Testing a bound from the variance for a quartic single well

A particle on the line has H = −d²/dx² + V with V = 4x⁴ + x²/4 + x/4 (ħ²/2m = 1). E₀ is its lowest energy. The state ψ = φ = e^(−5x²/4) has mean energy η and variance σ². Let C = η − σ²/5, which is Temple's formula with the gap above φ in the harmonic problem whose lowest state is φ. Prove or refute the claim E₀ ≥ C.

Bounds are rounded outwards (lower ones down, upper ones up), energy variances are rounded up, and in the proof C is rounded towards E₀. Percentages come from the rounded numbers as printed.

For ψ = φ = e^(−5x²/4), (H − 2)ψ = (4x⁴ − 6x² + x/4 + 1/2)φ. Averaging over the normalized φ², x is Gaussian with mean 0 and variance 1/5, so ⟨x⟩ = 0, ⟨x²⟩ = 1/5, ⟨x³⟩ = 0, ⟨x⁴⟩ = 3/25, ⟨x⁵⟩ = 0, ⟨x⁶⟩ = 3/25 and ⟨x⁸⟩ = 21/125. Then
  (ψ, (H − 2)ψ) = ⟨4x⁴ − 6x² + x/4 + 1/2⟩ = 12/25 − 6/5 + 1/2 = −11/50
  ‖(H − 2)ψ‖² = ⟨16x⁸ − 48x⁶ + 2x⁵ + 40x⁴ − 3x³ − 95x²/16 + x/4 + 1/4⟩ = 336/125 − 144/25 + 24/5 − 19/16 + 1/4 = 1581/2000
so η = 2 − 11/50 = 89/50 and σ² = 1581/2000 − (11/50)² < 0.743. Exactly, σ² = 7421/10000, so C = 89/50 − (7421/10000)/5 = 81579/50000 < 1.632. Temple's inequality would need a proof that the rest of the spectrum lies above 89/50 + 5 = 339/50.

Let E₁ be the next level. The harmonic potential V₀ = 49x²/9 has levels eₙ = (7/3)(2n + 1). Since
  V − V₀ + 2 = 4x⁴ − 187x²/36 + x/4 + 2 = 4(x² − 2/3)² + (5/36)(x + 9/10)² + 79/720 ≥ 0
min–max gives E₁ ≥ 7 − 2 = 5. If E₁ ≥ ρ, then (H − E₀)(H − ρ) ≥ 0, so a state of mean energy η₁ < ρ and variance σ₁² gives Temple's bounds η₁ − σ₁²/(ρ − η₁) ≤ E₀ ≤ η₁.

For ψ = (1 + x²)φ with φ = e^(−7x²/4), (H − 2)ψ = (4x⁶ − 8x⁴ + x³/4 + 7x²/2 + x/4 − 1/2)φ. Averaging over the normalized φ², x is Gaussian with mean 0 and variance 1/7, so ⟨x⟩ = 0, ⟨x²⟩ = 1/7, ⟨x³⟩ = 0, ⟨x⁴⟩ = 3/49, ⟨x⁵⟩ = 0, ⟨x⁶⟩ = 15/343, ⟨x⁷⟩ = 0, ⟨x⁸⟩ = 15/343, ⟨x⁹⟩ = 0, ⟨x¹⁰⟩ = 135/2401 and ⟨x¹²⟩ = 1485/16807. Then
  ‖ψ‖² = ⟨x⁴ + 2x² + 1⟩ = 3/49 + 2/7 + 1 = 66/49
  (ψ, (H − 2)ψ) = ⟨4x⁸ − 4x⁶ + x⁵/4 − 9x⁴/2 + x³/2 + 3x² + x/4 − 1/2⟩ = 60/343 − 60/343 − 27/98 + 3/7 − 1/2 = −17/49
  ‖(H − 2)ψ‖² = ⟨16x¹² − 64x¹⁰ + 2x⁹ + 92x⁸ − 2x⁷ − 959x⁶/16 − 9x⁵/4 + 163x⁴/8 + 3x³/2 − 55x²/16 − x/4 + 1/4⟩ = 23760/16807 − 8640/2401 + 1380/343 − 2055/784 + 489/392 − 55/112 + 1/4 = 30081/134456
so η₁ = 2 + (−17/49)/(66/49) = 115/66 and σ₁² = (30081/134456)/(66/49) − (17/66)² < 0.0998. Thus E₀ ≥ 115/66 − 0.0998/(5 − 115/66) > 1.711. That exceeds C, so the claim is true here.

So 1.711 ≤ E₀ ≤ 1.743, a gap of 1.8% of the zero-point energy (1.77). Numerically (uncertified) E₀ ≈ 1.7366. On the same scale the lower bound misses it by 1.4%, and the upper by 0.36%. C ≈ 1.6316 lies below the numerical E₀ by 5.9% of that scale. The next level is near 6.17, against η ≈ 1.78.